Interstitial ordering on the triangular lattice, with a hard core, V₂, V₃, V₄ and V₅

The infinite triangular lattice consists of the integer points (x, y), with metric R² = x² + xy + y². Each site has an occupation n = 0 or 1, and H = Σ V nᵢnⱼ, counting each pair once, with couplings labelled by symmetry class. No two particles may form a pair of class 1. The particles model guest atoms in one gallery of a layered host, ignoring any lower symmetry of the host.

class | R² | example | pairs per site
1 | 1 | (0,0) to (1,0) | 3
2 | 3 | (0,0) to (1,1) | 3
3 | 4 | (0,0) to (2,0) | 3
4 | 7 | (0,0) to (2,1) | 6
5 | 9 | (0,0) to (3,0) | 3

Bound the least energy per site E₀ at each filling θ from 0 to close packing, for (V₂, V₃, V₄, V₅) = (20, 15, 7, 1) and (8, 1, −3, 1).

With spatial averages θ = ⟨n⟩ and P = ⟨nᵢnⱼ⟩, the energy per site is E = 3V₂P₂ + 3V₃P₃ + 6V₄P₄ + 3V₅P₅. An inequality that holds in every state of a small cluster can be averaged over all the cluster's symmetry images. That makes it a linear constraint on these moments in any configuration, periodic or not. Below, a, b, c, … are the values on a cluster's sites, in order, and brackets give the classes of their pairs. Coexisting domains of two structures attain the chord between their points (θ, E). Kanamori's method proves a chord to be E₀ by writing E minus the chord as a sum of nonnegative terms.

For (20, 15, 7, 1), E = 60P₂ + 45P₃ + 42P₄ + 3P₅. A search of periodic cells suggests these structures, with moments (θ, P₂, P₃, P₄, P₅):
I: the empty lattice; (0, 0, 0, 0, 0); E = 0
II: particles only at (0,0), with periods (2,2), (−2,4) (12-site 2√3×2√3 cell); (1/12, 0, 0, 0, 0); E = 0
III: particles only at (0,0), with periods (3,0), (0,3) (9-site 3×3 cell); (1/9, 0, 0, 0, 1/9); E = 1/3
IV: particles only where x − y ≡ 0 mod 6 (6-site cell); (1/6, 1/18, 0, 0, 1/18); E = 7/2
V: particles only at (0,0), (1,1), with periods (3,0), (0,3) (9-site 3×3 cell); (2/9, 1/9, 0, 0, 2/9); E = 22/3
VI: particles only at (0,0), (1,1), (0,3), with periods (2,2), (−2,4) (12-site 2√3×2√3 cell); (1/4, 1/6, 0, 0, 1/6); E = 21/2
VII: particles only where x − y ≡ 0 mod 3 (3-site √3×√3 cell); (1/3, 1/3, 0, 0, 1/3); E = 21

Chord I–II is exact, as E = 60P₂ + 45P₃ + 42P₄ + 3P₅ ≥ 0.
On the 12-site cluster a (0,−1), b (1,−1), c (2,−1), d (−1,0), e (0,0), f (1,0), g (2,0), k (−1,1), l (0,1), m (1,1), o (−1,2), p (0,2), add these lines, whose means follow the arrows:
  −(a + b + c + d + e + f + g + k + l + m + o + p) → −12θ
  af + ak + bd + bg + bl + ce + cm + dl + em + eo + fk + fp + gl + kp + mo → 15P₂
  ac + al + bk + bm + cl + df + do + eg + ep + fo + gp + km → 12P₃
  ag + am + ao + bo + bp + cd + ck + cp + dm + dp + gk + go → 12P₄
  ap + co + dg → 3P₅
Over 115 allowed states the least sum is −1, so L₁ = 1 − 12θ + 15P₂ + 12P₃ + 12P₄ + 3P₅ ≥ 0.
Chord II–III is exact, as E − (12θ − 1) = L₁ + 45P₂ + 33P₃ + 30P₄ ≥ 0.
On the 9-site cluster a (2,−1), b (0,0), c (1,0), d (2,0), e (−1,1), f (0,1), g (1,1), k (0,2), l (1,2), add:
  −(a + b + c + d + e + f + g + k + l) → −9θ
  ab + ag + bg + ce + ck + df + dl + ek + fl → 9P₂
  af + bd + bk + cl + dk + eg → 6P₃
  ae + ak + al + bl + de + el → 6P₄
Over 45 allowed states the least sum is −1, so L₂ = 1 − 9θ + 9P₂ + 6P₃ + 6P₄ ≥ 0.
Chord III–IV is exact, as E − (57θ − 6) = L₁ + 5L₂ + 3P₃ ≥ 0.
On a (1,−1), b (2,−1), c (0,0), d (1,0), e (2,0), f (3,0), g (0,1), k (1,1), l (2,1), m (0,2), o (1,2), add:
  −2(a + b + c + e + f + g + k + o) − 3(d + l + m) → −25θ
  3(dl + dm + lm) + ae + ag + bc + bf + bk + ck + eg + eo + fk + go → 19P₂
  2(bl + cm + df + do + em + gl) + ak + bg + ce + fo → 16P₃
  2(al + am + bm + cl + fm) + af + bo + co + fg → 14P₄
  ao + cf → 2P₅
Over 86 allowed states the least sum is −3, so L₃ = 3 − 25θ + 19P₂ + 16P₃ + 14P₄ + 2P₅ ≥ 0.
Chord IV–V is exact, as E − (69θ − 8) = (7/2)L₂ + (3/2)L₃ ≥ 0.
On a (0,0), b (1,0), c (2,0), d (0,1), e (1,1), f (2,1) [ab, ad, bc, bd, be, ce, cf, de, ef excluded; ae, bf, cd in class 2; ac, df in 3; af in 4], L₄ = ⟨(1−a)(1−b)(1−c)(1−d)(1−e)(1−f)⟩ = 1 − 6θ + 3P₂ + 2P₃ + P₄ ≥ 0.
On the sites of L₃, add:
  −2(a + b + c + d + e + f + g + k + l + m + o) → −22θ
  ae + ag + bc + bf + bk + ck + dl + dm + eg + eo + fk + go + lm → 13P₂
  ak + bg + bl + ce + cm + df + do + em + fo + gl → 10P₃
  af + al + am + bm + bo + cl + co + fg + fm → 9P₄
  ao + cf → 2P₅
Over 86 allowed states the least sum is −3, so L₅ = 3 − 22θ + 13P₂ + 10P₃ + 9P₄ + 2P₅ ≥ 0.
Chord V–VI is exact, as E − (114θ − 18) = (27/2)L₄ + (3/2)L₅ + 3P₃ + 15P₄ ≥ 0.
On a (1,0), b (3,0), c (0,1), d (3,1), e (0,2), f (0,3), add:
  −(a + b + c + d + e + f) → −6θ
  ae → P₂
  ab + cf → 2P₃
  ad + af + bc + be + de + df → 6P₄
  bf + cd → 2P₅
Over 24 allowed states the least sum is −1, so L₆ = 1 − 6θ + P₂ + 2P₃ + 6P₄ + 2P₅ ≥ 0.
Chord VI–VII is exact, as E − (126θ − 21) = (39/2)L₄ + (3/2)L₆ + 3P₃ + (27/2)P₄ ≥ 0.
On (0,0), (1,0), (0,1) [all pairs excluded], only one particle fits, so L₇ = 1 − 3θ ≥ 0.
Also 1/3 − θ = (1/3)L₇, so VII is close-packed.

So at chemical potential μ the ground state has θ = 1/12 for 0 < μ < 12, θ = 1/9 for 12 < μ < 57, θ = 1/6 for 57 < μ < 69, θ = 2/9 for 69 < μ < 114 and θ = 1/4 for 114 < μ < 126. A linear program at fixed θ also bounds E₀, starting from the range that the one-site moment leaves each term alone (Fréchet's inequalities). The table gives its bound at the θ of II, III, IV, V, VI and VII as larger clusters are admitted, and the worst gap there, relative to |E| = 21 of VII.

θ | 1/12 | 1/9 | 1/6 | 2/9 | 1/4 | 1/3 | gap
each term alone (Fréchet) | 0 | 0 | 0 | 0 | 0 | 0 | 100%
plus L on ≤ 3 sites | 0 | 0 | 0 | 0 | 0 | 0 | 100%
plus L on ≤ 6 sites | 0 | 0 | 0 | 7 | 21/2 | 21 | 17%
plus L on ≤ 9 sites | 0 | 0 | 10/3 | 7 | 21/2 | 21 | 1.6%
plus L on ≤ 11 sites | 0 | 0 | 7/2 | 22/3 | 21/2 | 21 | 1.6%
plus L on ≤ 12 sites | 0 | 1/3 | 7/2 | 22/3 | 21/2 | 21 | 0

For (8, 1, −3, 1), E = 24P₂ + 3P₃ − 18P₄ + 3P₅. The candidates are:
I: θ = 0, E = 0
VIII: particles only where 2x − y ≡ 0 mod 7 (7-site √7×√7 cell); (1/7, 0, 0, 1/14, 0); E = −9/7
IX: particles only at (0,0), with periods (2,0), (0,2) (4-site 2×2 cell); (1/4, 0, 1/4, 0, 0); E = 3/4
X: particles only at (0,0), (2,0), (4,0), (5,1), (0,2), (2,2), (1,4), with periods (3,3), (−3,6) (27-site 3√3×3√3 cell); (7/27, 2/27, 4/27, 1/27, 0); E = 14/9
XI: particles only where 3x − y ≡ 0, 2, 7, 9 mod 15 (15-site cell); (4/15, 1/9, 1/9, 2/45, 1/45); E = 34/15
XII: particles only where x − y ≡ 0, 3 mod 7 (7-site cell); (2/7, 4/21, 1/21, 1/21, 2/21); E = 29/7
VII: θ = 1/3, E = 9

On a (0,−1), b (1,0), c (2,0), d (0,1), e (1,1) [bc, bd, be, ce, de excluded; ab, cd in 2; ad in 3; ac, ae in 4], the integer N = b+c+d+e−a has ⟨N⟩ = 3θ and ⟨N²⟩ = 5θ − 2P₃ − 4P₄, so N(N−1) ≥ 0 gives L₈ = θ − P₃ − 2P₄ ≥ 0.
Chord I–VIII is exact, as E + 9θ = 9L₈ + 24P₂ + 12P₃ + 3P₅ ≥ 0.
On the centred hexagon a (1,0), b (2,0), c (0,1), d (1,1), e (2,1), f (0,2), g (1,2), add:
  −(a + b + c + d + e + f + g) → −7θ
  ae + af + bc + bg + cg + ef → 6P₂
  ag + bf + ce → 3P₃
Over 19 allowed states the least sum is −1, so L₉ = 1 − 7θ + 6P₂ + 3P₃ ≥ 0.
Chord VIII–IX is exact, as E − (19θ − 4) = 9L₈ + 4L₉ + 3P₅ ≥ 0.
On a (0,0), b (1,0), c (0,1), d (2,1) [ab, ac, bc excluded; bd in 2; cd in 3; ad in 4], N = a+b+c−d has ⟨N⟩ = 2θ and ⟨N²⟩ = 4θ − 2P₂ − 2P₃ − 2P₄, so N(N−1) ≥ 0 gives L₁₀ = θ − P₂ − P₃ − P₄ ≥ 0.
Chord IX–X is exact, as E − (87θ − 21) = 21L₄ + 39L₁₀ + 3P₅ ≥ 0.
On a (0,−1), b (−2,0), c (1,0), d (0,1) [cd excluded; ab, ac in 2; ad in 3; bd in 4; bc in 5], N = b+c+d−a has ⟨N⟩ = 2θ and ⟨N²⟩ = 4θ − 4P₂ − 2P₃ + 2P₄ + 2P₅, so N(N−1) ≥ 0 gives L₁₁ = θ − 2P₂ − P₃ + P₄ + P₅ ≥ 0.
On a (0,−2), b (1,−2), c (2,−2), d (3,−2), e (0,−1), f (2,−1), g (−2,0), k (−1,0), l (0,0), m (1,0), o (2,0), p (3,0), r (−2,1), s (0,1), t (2,1), u (−2,2), v (−1,2), w (0,2), β (1,2), γ (−2,3), ζ (0,3), add:
  3(e + f + k + o + v + w) + 2(l + m + s) → 24θ
  −3(ak + bl + cm + do + eg + fp + lr + mt + su + sβ + vζ + wγ) − 5(em + fl + ks + lv + mw + os) → −66P₂
  3(ac + bd + gu + pβ + rγ + tζ) − (es + fs + km + lo + lw + mv) − 3(bm + cl + lu + mβ + rs + st) − 6(ag + dp + ef + kv + ow + γζ) → −42P₃
  −2(eo + ev + fk + fw + kw + ov) − 3(ar + bg + cp + dt + uζ + βγ) → −30P₄
  6(ad + gγ + pζ) + 3(as + ds + gm + lp + lζ + mγ) + 2(ew + fv + ko) → 42P₅
Over 7,382 allowed states the least sum is −6, so L₁₂ = 1 + 4θ − 11P₂ − 7P₃ − 5P₄ + 7P₅ ≥ 0.
Chord X–XI is exact, as E − (96θ − 70/3) = 23L₄ + 40L₁₀ + (2/3)L₁₁ + (1/3)L₁₂ ≥ 0.
On the centred triangle a (0,0), b (3,0), c (1,1), d (0,3) [ac, bc, cd in 2; ab, ad, bd in 5], N = a+b−c+d has ⟨N⟩ = 2θ and ⟨N²⟩ = 4θ − 6P₂ + 6P₅, so N(N−1) ≥ 0 gives L₁₃ = θ − 3P₂ + 3P₅ ≥ 0.
Chord XI–XII is exact, as E − ((197/2)θ − 24) = 24L₄ + (87/2)L₁₀ + (3/2)L₁₁ + (1/2)L₁₃ ≥ 0.
On (0,0), (3,0), (1,1) [ac, bc in 2; ab in 5], (a+b−c)(a+b−c−1) ≥ 0 gives L₁₄ = θ − 2P₂ + P₅ ≥ 0.
Chord XII–VII is exact, as E − (102θ − 25) = 25L₄ + 45L₁₀ + 2L₁₁ + L₁₄ ≥ 0.
So θ = 1/7 for −9 < μ < 19, θ = 1/4 for 19 < μ < 87, θ = 7/27 for 87 < μ < 96, θ = 4/15 for 96 < μ < 197/2 and θ = 2/7 for 197/2 < μ < 102. At θ = 1/3 the linear program's bound, with Fréchet's inequalities always kept, drops from 9 to 4 without L₄ and 38/9 without L₁₀. No other single L matters there.

The searches whose results were kept took 1 s, with candidate clusters and inequalities already listed.